Sturm sequences for 16 bosons that pair into molecules

Atoms a and molecules b are bosons with a†a + 2b†b = 16, and H = Ub†²b² + δb†b + g(b†a² + h.c.). Enclose the two lowest levels E₀ and E₁ for
  (a) U = −1, δ = 1, g = 1
  (b) U = 3, δ = −1, g = 1
  (c) U = 2, δ = −1, g = 1
  (d) U = 3, δ = 2, g = 3

Bounds are rounded outwards (lower ones down, upper ones up), and square roots are rounded up. Percentages come from the rounded numbers as printed, and are rounded up.

(a) In the states with k molecules, for k = 0 to 8, H is tridiagonal, and the squared element from k to k + 1 is cₖ = g²(k + 1)(16 − 2k)(15 − 2k). The diagonal is d = (0, 1, 0, −3, −8, −15, −24, −35, −48), and c = (240, 364, 396, 360, 280, 180, 84, 16). With √c ≤ (15.5, 19.1, 19.9, 19, 16.8, 13.5, 9.2, 4), Gershgorin gives E₀ ≥ −52. Gaussian elimination writes H − E as a sum of squares, weighted by the pivots q₀ = d₀ − E and qₖ₊₁ = dₖ₊₁ − E − cₖ/qₖ. By Sylvester's law of inertia, as many are negative as there are levels below E. They are exact fractions, shown rounded:
E | pivots (rounded) | levels below E
−49.6 | 49.60, 45.76, 41.65, 37.09, 31.89, 25.82, 18.63, 10.09, 0.01 | 0
−49.5 | 49.50, 45.65, 41.53, 36.96, 31.76, 25.68, 18.49, 9.96, −0.11 | 1
−43.1 | 43.10, 38.53, 33.65, 28.33, 22.39, 15.60, 7.56, −3.01, 0.41 | 1
−43 | 43.00, 38.42, 33.53, 28.19, 22.23, 15.40, 7.31, −3.48, −0.41 | 2
So −49.6 < E₀ < −49.5 and −43.1 < E₁ < −43. E₁ − E₀ is 6.5 to within 1.6%.

(b) The diagonal is d = (0, −1, 4, 15, 32, 55, 84, 119, 160), and c = (240, 364, 396, 360, 280, 180, 84, 16). With √c ≤ (15.5, 19.1, 19.9, 19, 16.8, 13.5, 9.2, 4), Gershgorin gives E₀ ≥ −35.6.
E | pivots (rounded) | levels below E
−27.5 | 27.50, 17.77, 11.02, 6.56, 4.64, 22.21, 103.40, 145.69, 187.39 | 0
−27.4 | 27.40, 17.64, 10.77, 5.62, −4.68, 142.22, 110.13, 145.64, 187.29 | 1
−8.5 | 8.50, −20.74, 30.05, 10.32, 5.63, 13.76, 79.42, 126.44, 168.37 | 1
−8.4 | 8.40, −21.17, 29.59, 10.02, 4.47, 0.71, −161.76, 127.92, 168.27 | 2
So −27.5 < E₀ < −27.4 and −8.5 < E₁ < −8.4. E₁ − E₀ is 19 to within 0.6%.

(c) The diagonal is d = (0, −1, 2, 9, 20, 35, 54, 77, 104), and c = (240, 364, 396, 360, 280, 180, 84, 16). With √c ≤ (15.5, 19.1, 19.9, 19, 16.8, 13.5, 9.2, 4), Gershgorin gives E₀ ≥ −37.
E | pivots (rounded) | levels below E
−29.3 | 29.30, 20.11, 13.20, 8.30, 5.91, 16.92, 72.66, 105.14, 133.15 | 0
−29.2 | 29.20, 19.98, 12.98, 7.70, 2.43, −50.96, 86.73, 105.23, 133.05 | 1
−12.1 | 12.10, −8.73, 55.77, 14.00, 6.39, 3.25, 10.70, 81.25, 115.90 | 1
−12 | 12.00, −9.00, 54.44, 13.73, 5.77, −1.50, 186.15, 88.55, 115.82 | 2
So −29.3 < E₀ < −29.2 and −12.1 < E₁ < −12. E₁ − E₀ is 17.2 to within 0.6%.

(d) The diagonal is d = (0, 2, 10, 24, 44, 70, 102, 140, 184), and c = (2160, 3276, 3564, 3240, 2520, 1620, 756, 144). With √c ≤ (46.5, 57.3, 59.7, 57, 50.2, 40.3, 27.5, 12), Gershgorin gives E₀ ≥ −107.
E | pivots (rounded) | levels below E
−86 | 86.00, 62.88, 43.90, 28.82, 17.59, 12.72, 60.66, 213.54, 269.33 | 0
−85 | 85.00, 61.59, 41.81, 23.75, −7.40, 495.42, 183.73, 220.89, 268.35 | 1
−41 | 41.00, −9.68, 389.33, 55.85, 26.98, 17.61, 51.00, 166.18, 224.13 | 1
−40 | 40.00, −12.00, 323.00, 52.97, 22.83, −0.39, 4319.85, 179.82, 223.20 | 2
So −86 < E₀ < −85 and −41 < E₁ < −40. E₁ − E₀ is 45 to within 2.3%.